Two qubits, and two modes with anisotropic coupling

With Pauli matrices X, Y, Z and untruncated oscillators a and b, in units of a's quantum,
H = 0.5(Z₁ + Z₂) + a†a + 1.5b†b + [(0.3(X₁ − X₂) − 0.15i(Y₁ − Y₂))a† + h.c.] + [(0.4(X₁ + X₂) − 0.2i(Y₁ + Y₂))b† + h.c.].
Bound the ground energy E from below, by sums of squares and by constraints on the ground state's moments.

Bounds are rounded outwards (lower ones down, upper ones up). Gaps and percentages come from the printed numbers, unless stated otherwise.

H is real and commutes with Z₁Z₂(−1)^(a†a + b†b) and the relabelling (2 → 1, 1 → 2, a → −a). A Ritz state with up to 6 quanta gives E ≤ −1.06745542, which is S ≈ 0.0675 below the uncoupled level at −1.000. Dropping the squares A†A with A = 0.3(X₁ − X₂) − 0.15i(Y₁ − Y₂) + a and 1.5A†A with A = (4/15)(X₁ + X₂) − (2/15)i(Y₁ + Y₂) + b leaves −59/120 + (91/300)(Z₁ + Z₂) − (1/30)X₁X₂ − (1/120)Y₁Y₂, so E ≥ −1.0989, a gap of 0.47 S.

Any other squares A†A may be dropped too, if what remains acts on the qubits alone. Letting A combine a, a†, b, b† and qubit operators of the same symmetry gives −1.06829, closing 97% of that gap. Further terms in A, the best pair first, with the runners-up in brackets:
Z₁Z₂b and Z₁Z₂b†: −1.06802, 98% closed (in their place, the pair with Z₁Z₂a would reach about −1.06809 and that with Y₁Y₂a −1.06824).
(Z₁b − Z₂b) and (Z₁b† − Z₂b†): −1.06759, 99.6% closed (in their place, the pair with Z₁Z₂a would reach about −1.06786 and that with Y₁Y₂a −1.06795).

Pruned and rounded, such a certificate is H = R + Σ Qᵢⱼvᵢ†vⱼ, with Q positive semidefinite and given by its lower triangle:
v = (X₁ − X₂, i(Y₁ − Y₂), a, a†),
Q = [0.158; −0.126, 0.105; 0.273, −0.175, 0.991; 0.027, −0.025, 0, 0.009].
v = (X₁ + X₂, i(Y₁ + Y₂), b, b†, Z₁Z₂b),
Q = [0.158; −0.124, 0.105; 0.373, −0.228, 1.487; 0.027, −0.028, 0, 0.012; 0, 0, 0, 0, 0.001].
Expanding reproduces H's terms with oscillators, here up to adjoints and relabelling:
X₁a: 0.273 + 0.027 = 0.3
iY₁a: 0.175 − 0.025 = 0.15
X₁b: 0.373 + 0.027 = 0.4
iY₁b: 0.228 − 0.028 = 0.2
a†a: 0.991 + 0.009 = 1
b†b: 1.487 + 0.012 + 0.001 = 1.5
What remains is R = −1.073, so E ≥ −1.073. This short version closes 82% of the first gap.

Allowing every A that is linear in the oscillators is the same as minimizing ⟨H⟩ over moments of degree 2 with all ⟨A†A⟩ ≥ 0, and gives −1.067532. An eigenstate also has ⟨[H, O]⟩ = 0, which that optimum violates. For example, with shares from unrounded bounds:
[H, X₁Z₂b] = −0.4Z₂ + 0.2(X₁X₂ − Z₁Z₂) − 0.4iX₁Y₂ − 1.5X₁Z₂b + iY₁Z₂b + 0.3(X₁X₂ab − X₁X₂a†b + Z₁Z₂ab − Z₁Z₂a†b) + 0.6i(X₁Y₂ab + X₁Y₂a†b) − 0.4(X₁X₂b² − X₁X₂b†b − Z₁Z₂b² + Z₁Z₂b†b) − 0.8i(X₁Y₂b² + X₁Y₂b†b) has the mean −2.3e-4. Imposed alone, it closes under 1% of what is left.
[H, iY₁b] = −0.2 − 0.4Z₁ − 0.4iY₁X₂ − 0.2Y₁Y₂ + X₁b − 1.5iY₁b − 0.6(Z₁ab + Z₁a†b) − 0.8(Z₁b² + Z₁b†b) has the mean 2.3e-4. Imposed alone, it closes under 1% of what is left.
A ground state has ⟨O†[H, O]⟩ ≥ 0 as well, since O cannot lower its energy. The cases that limit the fourth moments are
O = a²: ⟨0.6(X₁a†²a − X₂a†²a) − 0.3i(Y₁a†²a − Y₂a†²a) + 2a†²a²⟩ ≤ 0.
O = ab: ⟨0.4(X₁a†b†a + X₂a†b†a) − 0.2i(Y₁a†b†a + Y₂a†b†a) + 0.3(X₁a†b†b − X₂a†b†b) − 0.15i(Y₁a†b†b − Y₂a†b†b) + 2.5a†b†ab⟩ ≤ 0.
O = b²: ⟨0.8(X₁b†²b + X₂b†²b) − 0.4i(Y₁b†²b + Y₂b†²b) + 3b†²b²⟩ ≤ 0.

In the table O runs over the products whose commutator fits the degree, and ⟨Oᵢ†[H, Oⱼ]⟩ is a positive matrix.
constraints | moments | lower bound | gap/S | time
degree 2: squares | 38 | −1.067532 | 0.0011 | 20 ms
and [H, O] | 38 | −1.067518 | 9.3e-4 | 20 ms
and O†[H, O] | 38 | −1.067518 | 9.3e-4 | 40 ms
degree 4: squares alone | 157 | −1.067532 | 0.0011 | 0.1 s
and O†[H, O] for O = a², ab, b² | 157 | −1.06745553 | 1.6e-6 | 0.1 s
and [H, O] | 157 | −1.06745551 | 1.3e-6 | 0.2 s
and O†[H, O] | 157 | −1.06745544* | 3.0e-7 | 0.7 s
*Proved, but the solver was too inaccurate to tell whether these constraints give more.
Squares of degree 4 alone gain nothing, as their quartic terms cannot cancel. The solver's residuals are bounded with the ground state's ‖aᵏψ‖ ≤ 0.9ᵏ and ‖bᵏψ‖ ≤ 0.8ᵏ, which follow from taking those powers for O. Maximizing ⟨H⟩ under the last row's constraints gives E ≤ −1.0674554 with no trial state.

With ⟨H⟩ held below the Ritz bound, the sixth row encloses these moments of the equal mixture of ground states:
moment | first row's optimum (uncertified) | proved
⟨Z₁⟩ | −0.963 | [−0.9632, −0.9631]
⟨X₁a⟩ | −0.088 | [−0.0880, −0.0879]
⟨iY₁a⟩ | 0.079 | [0.0790, 0.0791]
⟨X₁b⟩ | −0.114 | [−0.1142, −0.1141]
⟨iY₁b⟩ | 0.092 | [0.0921, 0.0922]
⟨a²⟩ | 0.077 | [0.0764, 0.0765]
⟨a†a⟩ | 0.020 | [0.0200, 0.0201]
⟨b†b⟩ | 0.029 | [0.0285, 0.0286]